The fourth electron miniband of an InGaAs-based superlattice with eight layers in 23.2 nm

At zero in-plane momentum, an electron's envelope u(z) has H = −(d/dz) p (d/dz) + V, with p = (38.1/m) meV nm² for a relative mass m. These model layers repeat without end:

layer | material | d (nm) | V (meV) | m
1 | In0.52Al0.48As | 1.5 | 520 | 0.075
2 | In0.53Ga0.47As | 5 | 0 | 0.043
3 | In0.52Al0.48As | 1 | 520 | 0.075
4 | In0.53Ga0.47As | 4 | 0 | 0.043
5 | In0.52Al0.48As | 1.5 | 520 | 0.075
6 | In0.53Ga0.47As | 4 | 0 | 0.043
7 | In0.52Al0.48As | 1.2 | 520 | 0.075
8 | In0.53Ga0.47As | 5 | 0 | 0.043

Enclose miniband 4 for all Bloch vectors, in meV.

All bounds are rounded outwards (lower ones down, upper ones up). Widths, gaps and percentages come from the printed bounds.

A free (Neumann) cut lets u jump, so it can only lower the levels. A hard (Dirichlet) one forces u = 0, and can only raise them. Neither leaves any dependence on the Bloch vector. Cutting all eight interfaces leaves boxes with levels V + p(jπ/d)², from j = 0 if free and j = 1 if hard. Here p ≈ 508.0, 886.05, 508.0, 886.05, 508.0, 886.05, 508.0, 886.05 and pπ²/d² ≈ 2228, 349.8, 5014, 546.6, 2228, 546.6, 3482, 349.8. Rounded outwards, the free levels start 0, 0, 0, 0, 349 and the hard ones 350, 350, 547, 547, 1400.

Cutting through the middles of layers 1, 3, 5 and 7 leaves four wells.

between layers | lowest free levels ≥ | lowest hard levels ≤
1 and 3 | 78.5, 403.8 | 185.7, 766.7
3 and 5 | 98.8, 536.2 | 255.8, 1072.2
5 and 7 | 104.2, 535.7 | 245.4, 1032.7
7 and 1 | 82.8, 406.5 | 179.1, 741.9

Sorted, these put miniband 4 in [104.2, 255.8] and miniband 5 above 403.8, which proves a gap between them.

Each level is certified by a count. A layer's solution with end values u and w gives ⟨H − E⟩ = a(u² + w²) − 2buw, where q = √(|E − V|/p), a = pq cot qd and b = pq/sin qd (hyperbolic if E < V). Adding these forms gives an exact Schur complement, a cyclic matrix in which neighbouring interfaces couple by −b (the last by +b if u is antiperiodic). So the levels below E number Σ ⌊qd/π⌋, over layers with E > V, plus that matrix's negative pivots (Wittrick–Williams).

By Floquet theory the bottom of miniband 4 is the fourth antiperiodic level. At E = 201.9, with p and q unrounded in the later columns:

layer | E − V | q | qd | a | b
1 | −318.1 | 0.7913 | 1.187 | 484.53 | 270.52
2 | 201.9 | 0.4774 | 2.387 | −449.64 | 617.31
3 | −318.1 | 0.7913 | 0.791 | 609.86 | 458.62
4 | 201.9 | 0.4774 | 1.909 | −148.96 | 448.42
5 | −318.1 | 0.7913 | 1.187 | 484.53 | 270.52
6 | 201.9 | 0.4774 | 1.909 | −148.96 | 448.42
7 | −318.1 | 0.7913 | 0.950 | 543.53 | 365.82
8 | 201.9 | 0.4774 | 2.387 | −449.64 | 617.31

From the interface before layer 1, the diagonal is 34.89, 34.89, 160.22, 460.90, 335.57, 335.57, 394.57, 93.89 and the corner entry 617.31. These rounded entries have pivots 34.9, −2063, 345, −149, 1687, 292, −294, 10.5, of the same signs as the exact ones, so the count is 0 + 3 = 3 and the bottom is above 201.9.

The top of miniband 4 is the fourth periodic level. At E = 220.1:

layer | E − V | q | qd | a | b
1 | −299.9 | 0.7683 | 1.153 | 476.821 | 273.878
2 | 220.1 | 0.4984 | 2.492 | −581.426 | 730.120
3 | −299.9 | 0.7683 | 0.768 | 604.241 | 461.257
4 | 220.1 | 0.4984 | 1.994 | −198.707 | 484.255
5 | −299.9 | 0.7683 | 1.153 | 476.821 | 273.878
6 | 220.1 | 0.4984 | 1.994 | −198.707 | 484.255
7 | −299.9 | 0.7683 | 0.922 | 537.002 | 368.812
8 | 220.1 | 0.4984 | 2.492 | −581.426 | 730.120

From the interface before layer 1, the diagonal is −104.605, −104.605, 22.815, 405.534, 278.114, 278.114, 338.295, −44.424 and the corner entry −730.120. These rounded entries have pivots −105, 612, −848, 657, −79.1, 1227, 147, −16.4, of the same signs as the exact ones, so the count is 0 + 4 = 4 and the top is below 220.1.

Bisecting on the same count gives the levels for each choice of cut:

cut at | bottom ≥ | top ≤ | excess over the last row's width | time
every interface | 0 | 547 | 2914% | –
every barrier | 104.2 | 255.8 | 735% | 0.7 s
middle of layer 1 only | 201.64 | 220.29 | 2.8% | 0.1 s on average
middle of layer 2 only | 175 | 440 | 1360% | –
middle of layer 3 only | 189.1 | 234.2 | 148% | –
middle of layer 4 only | 199 | 443 | 1244% | –
middle of layer 5 only | 176.1 | 220.4 | 144% | –
middle of layer 6 only | 192 | 445 | 1294% | –
middle of layer 7 only | 194.9 | 230.2 | 94% | –
middle of layer 8 only | 175 | 441 | 1366% | –
no cut | 201.94 | 220.09 | – | 0.1 s

With no cut, the bottom is also at most 201.95 and the top at least 220.08, so the width lies in [18.13, 18.15]. Miniband 3 ends in [175.46, 175.47], so the gap below lies in [26.47, 26.49]. Miniband 5 starts in [447.96, 447.97], so the gap above lies in [227.87, 227.89].